Is there a complete gap above band 1 of an oblique lattice with plane group p1?

An atom in the infinite continuum has H = −∇² + V with

V = 0.3 cos x − 0.5 cos y − 0.3 sin(x − y).

The coordinates are the phases bᵢ·r of the cell's reciprocal basis, so ∇² = ∂x² + 0.5∂x∂y + 1.25∂y², with energies in units of ħ²b₁²/2m. Reciprocal vectors G = (h, j) have integer entries, and |G|² = h² + 0.5hj + 1.25j². Bound Δ = min E₂(k) − max E₁(k), over the whole Brillouin zone of the primitive cell. Γ is the point k = 0.

Bounds are rounded outwards (lower ones down, upper ones up), and squared distances are rounded up. Percentages and bounds on Δ come from the printed numbers, unless marked “before rounding” or “by slope”.

Term by term V ≥ −(0.3×1 + 0.5×1 + 0.3×1) = −1.1, and subdividing the cell proves V ≥ v = −0.962. Treated as separate oscillators (uncertified), the wells give Δ ≈ 0.90.

well at (in units of π) | per primitive cell | V | curvatures κ | quanta √(2κ) | lowest level
(0.81, 0.11) | 1 | −0.961 | 0.402, 0.862 | 0.897, 1.31 | 0.143

Symmetry and time reversal leave 1/2 of the zone, a polygon with corners (5/38, −10/19), (−5/38, 10/19), (23/38, −8/19), (15/38, 8/19) and (15/38, −11/19), where |k|² ≤ 35/76. Plane waves up to a cutoff give upper bounds. On the rest H(k) ≥ d(G) = (|G| − |k|max)² − 0.962. If every d exceeds 0.9, subtracting Σ V|G⟩⟨G|V/(d − 0.9) over them (Schur) gives a lower matrix, whose levels below 0.9 are lower bounds at every k. Where a coarse search puts the edges, the two matrices give:

G² up to | waves | least d | E₁ at (1/2, −1/2) | E₂ at (1/2, 0)
4 | 11 | (√4.25 − 0.679)² − 0.962 ≈ 0.95 | [−0.964, 0.068] | [0.119, 0.283]
7 | 23 | (√8.75 − 0.679)² − 0.962 ≈ 4.2 | [0.04223, 0.04247] | [0.277097, 0.277194]
17 | 51 | (√18.25 − 0.679)² − 0.962 ≈ 11.9 | [0.042312, 0.042313] | [0.277138, 0.277139]

With 51 waves, the symmetry points and corners show that Δ ≤ 0.278 − 0.042 = 0.236:

k | levels for V = 0 | E₁ | E₂
Γ | 0, 1 (×2) | [−0.166, −0.165] | [0.844, 0.845]
(1/2, 0) | 1/4 (×2) | [−0.045, −0.044] | [0.277, 0.278]
(0, 1/2) | 5/16 (×2) | [−0.042, −0.041] | [0.454, 0.455]
(1/2, −1/2) | 7/16 (×2) | [0.042, 0.043] | [0.401, 0.402]
(5/38, −10/19) | 0.33 (×2) | [−0.031, −0.030] | [0.460, 0.461]
(23/38, −8/19) | 0.46 (×3) | [0.031, 0.032] | [0.399, 0.400]

In between, use that H(k) − |k|² is affine in k. Cut the domain into six cells and freeze the lowest state of each centre. Its energy is at least E₁ and convex in k, so the corners prove E₁ ≤ 0.198:

corners | top Ritz value there
(0, 0), (−5/38, 10/19), (15/38, 8/19) | −0.069, 0.043, 0.149
(5/38, −10/19), (0, 0), (5/19, −1/19) | 0.103, −0.148, −0.096
(5/38, −10/19), (23/38, −8/19), (5/19, −1/19) | 0.076, 0.157, −0.057
(5/38, −10/19), (23/38, −8/19), (15/38, −11/19) | 0.037, 0.142, 0.045
(5/19, −1/19), (0, 0), (15/38, 8/19) | −0.102, −0.134, 0.198
(5/19, −1/19), (23/38, −8/19), (15/38, 8/19) | −0.074, 0.182, 0.186

For E₂, cut the domain afresh, and in each cell add to the lower matrix a large multiple of the projector on the centre's lowest state. That has rank one, so the least eigenvalue μ is still at most E₂. For any point c, μ − |k − c|² is concave in k, so its least value at the corners bounds the whole cell. With rounded entries this gives E₂ ≥ 0.125:

corners | μ there | c | squared distance to c | least difference
(0, 0), (−5/38, 10/19), (15/38, 8/19) | 0.823, 0.410, 0.334 | (0.21, 0.46) | 0.357, 0.111, 0.033 | 0.299
(5/38, −10/19), (0, 0), (5/19, −1/19) | 0.349, 0.843, 0.462 | (0.17, −0.37) | 0.036, 0.169, 0.150 | 0.312
(5/38, −10/19), (23/38, −8/19), (5/19, −1/19) | 0.381, 0.288, 0.467 | (0.45, −0.46) | 0.118, 0.030, 0.205 | 0.258
(5/38, −10/19), (23/38, −8/19), (15/38, −11/19) | 0.440, 0.335, 0.396 | (0.46, −0.45) | 0.128, 0.025, 0.030 | 0.310
(5/19, −1/19), (0, 0), (15/38, 8/19) | 0.468, 0.822, 0.330 | (0.36, 0.28) | 0.164, 0.278, 0.029 | 0.301
(5/19, −1/19), (23/38, −8/19), (15/38, 8/19) | 0.429, 0.317, 0.362 | (0.51, −0.02) | 0.067, 0.192, 0.232 | 0.125

Conversely, E₁ ≥ 0.04231206 at (1/2, −1/2) and E₂ ≤ 0.27713848 at (1/2, 0), so Δ ≤ 0.23482642. The slack is the distance to that, as a share of its size. Now bisect the worst cell repeatedly, each half keeping its parent's bound if that is better. Here the corner values and distances aren't rounded. For comparison, the last column uses only that √(E + 0.962) has slope at most 1 in k, with at least as many cells.

cells | max E₁ ≤ | min E₂ ≥ | Δ ≥ | slack | time | Δ ≥, by slope
3 + 3 | 0.286 | −0.036 | −0.322 | 237% | 25 ms | −2.508
6 + 6 | 0.198 | 0.128 | −0.070 | 130% | 65 ms | −1.647
24 + 24 | 0.081 | 0.270 | 0.189 | 20% | 0.3 s | −0.454
100 + 100 | 0.04246 | 0.27713 | 0.23467 | 0.067% | 1.4 s | 0.006
400 + 100 | 0.04231222 | 0.27713831 | 0.23482609 | 0.00014% | 2.6 s | 0.173

So 0.23482609 ≤ Δ ≤ 0.23482642, and the gap is complete. Before rounding, the cutoff's uncertainty in the two levels behind the upper bound makes up 51% of this interval. Discarding the cells whose bounds rule them out puts the maximum within 0.0048 of (1/2, −1/2) and the minimum within 0.0018 of (1/2, 0), up to symmetry, so the gap is indirect. The oscillator estimate is about 3.8 times the gap.

The same proof at other depths gives:

V scaled by | max E₁ | min E₂ | Δ
0.25 | [0.378, 0.379] | [0.278, 0.279] | [−0.101, −0.099]
0.5 | [0.280, 0.281] | [0.291, 0.292] | [0.010, 0.012]
0.75 | [0.166, 0.168] | [0.289, 0.290] | [0.121, 0.124]
1 | [0.04231206, 0.04231222] | [0.27713831, 0.27713848] | [0.23482609, 0.23482642]

The gap opens between 0.25 and 0.5 times this depth.